Ground-state phase diagram of the Ising model on the centred rectangular lattice

The infinite centred rectangular lattice consists of the integer points (x, y) with x + y even, with metric R² = x² + 2y². Each site has a spin σ = ±1, and H = Σ J σᵢσⱼ, counting each pair once, with couplings labelled by symmetry class.

class | R² | example | pairs per site
1 | 3 | (0,0) to (1,1) | 2
3 | 8 | (0,0) to (0,2) | 1
5 | 12 | (0,0) to (2,2) | 2

Bound the ground-state energy per site, E₀, for all real J₁, J₃ and J₅.

With spatial averages C = ⟨σᵢσⱼ⟩, the energy per site is E = 2J₁C₁ + J₃C₃ + 2J₅C₅. An inequality that holds in every state of a small cluster can be averaged over all the cluster's symmetry images. That makes it a linear constraint on these moments in any configuration, periodic or not. Below, a, b, c, … are the values on a cluster's sites, in order, and brackets give the classes of their pairs.

On the straight row a (0,0), b (1,1), c (2,2) [ab, bc in class 1; ac in 5], ⟨(a−b+c)²⟩ = 3 − 4C₁ + 2C₅ ≥ 1, as the sum is odd, so L₁ = 1 − 2C₁ + C₅ ≥ 0.
On the triangle a (0,0), b (1,1), c (0,2) [ab, bc in 1; ac in 3], (a−b+c)² ≥ 1 gives L₂ = 1 − 2C₁ + C₃ ≥ 0.
On the sites of L₁, (a+b+c)² ≥ 1 gives L₃ = 1 + 2C₁ + C₅ ≥ 0.
On the sites of L₂, (a+b+c)² ≥ 1 gives L₄ = 1 + 2C₁ + C₃ ≥ 0.

These, with the obvious 1 − C₃ ≥ 0 and 1 − C₅ ≥ 0, enclose a polytope with 5 vertices. As E is linear, its least value at a vertex bounds E₀ from below.

vertex | k with Lₖ = 0 | C₁ | C₃ | C₅ | E
I | 1, 2 | 1 | 1 | 1 | 2J₁ + J₃ + 2J₅
II | 2, 4 | 0 | −1 | 1 | 2J₅ − J₃
III | 3, 4 | −1 | 1 | 1 | J₃ + 2J₅ − 2J₁
IV | 1, 3 | 0 | 1 | −1 | J₃ − 2J₅
V | 1, 2, 3, 4 | 0 | −1 | −1 | −J₃ − 2J₅

Periodic structures realize these:
I: σ = +1 everywhere.
II: σ = −1 only where x − y ≡ 0 mod 4 (2-site cell).
III: σ = −1 only where x ≡ 0 mod 2 (2-site cell).
IV: σ = −1 only where x ≡ 0, 1 mod 4 (4-site cell).
V: σ = −1 only where y ≡ 0, 1 mod 4 (4-site cell).

As all 5 are realized, the bound is always exact. A realized vertex is a ground state wherever no adjacent vertex (in brackets) is lower:
I: J₁ + J₃ ≤ 0 (II), J₁ ≤ 0 (III), J₁ + 2J₅ ≤ 0 (IV), J₁ + J₃ + 2J₅ ≤ 0 (V).
II: J₁ + J₃ ≥ 0 (I), J₃ ≥ J₁ (III), J₅ ≤ 0 (V).
III: J₁ ≥ 0 (I), J₁ ≥ J₃ (II), J₁ ≥ 2J₅ (IV), J₁ ≥ J₃ + 2J₅ (V).
IV: J₁ + 2J₅ ≥ 0 (I), 2J₅ ≥ J₁ (III), J₃ ≤ 0 (V).
V: J₁ + J₃ + 2J₅ ≥ 0 (I), J₅ ≥ 0 (II), J₃ + 2J₅ ≥ J₁ (III), J₃ ≥ 0 (IV).

The last table starts from the box in which each moment has its own range, and admits the Lₖ by cluster size. It counts the region's vertices and those that a structure realizes. The searches whose results were kept took 0.3 s.

inequalities | vertices | realized | relative volume
none | 8 | 2 | 3.00
up to 3 sites | 5 | 5 | 1.00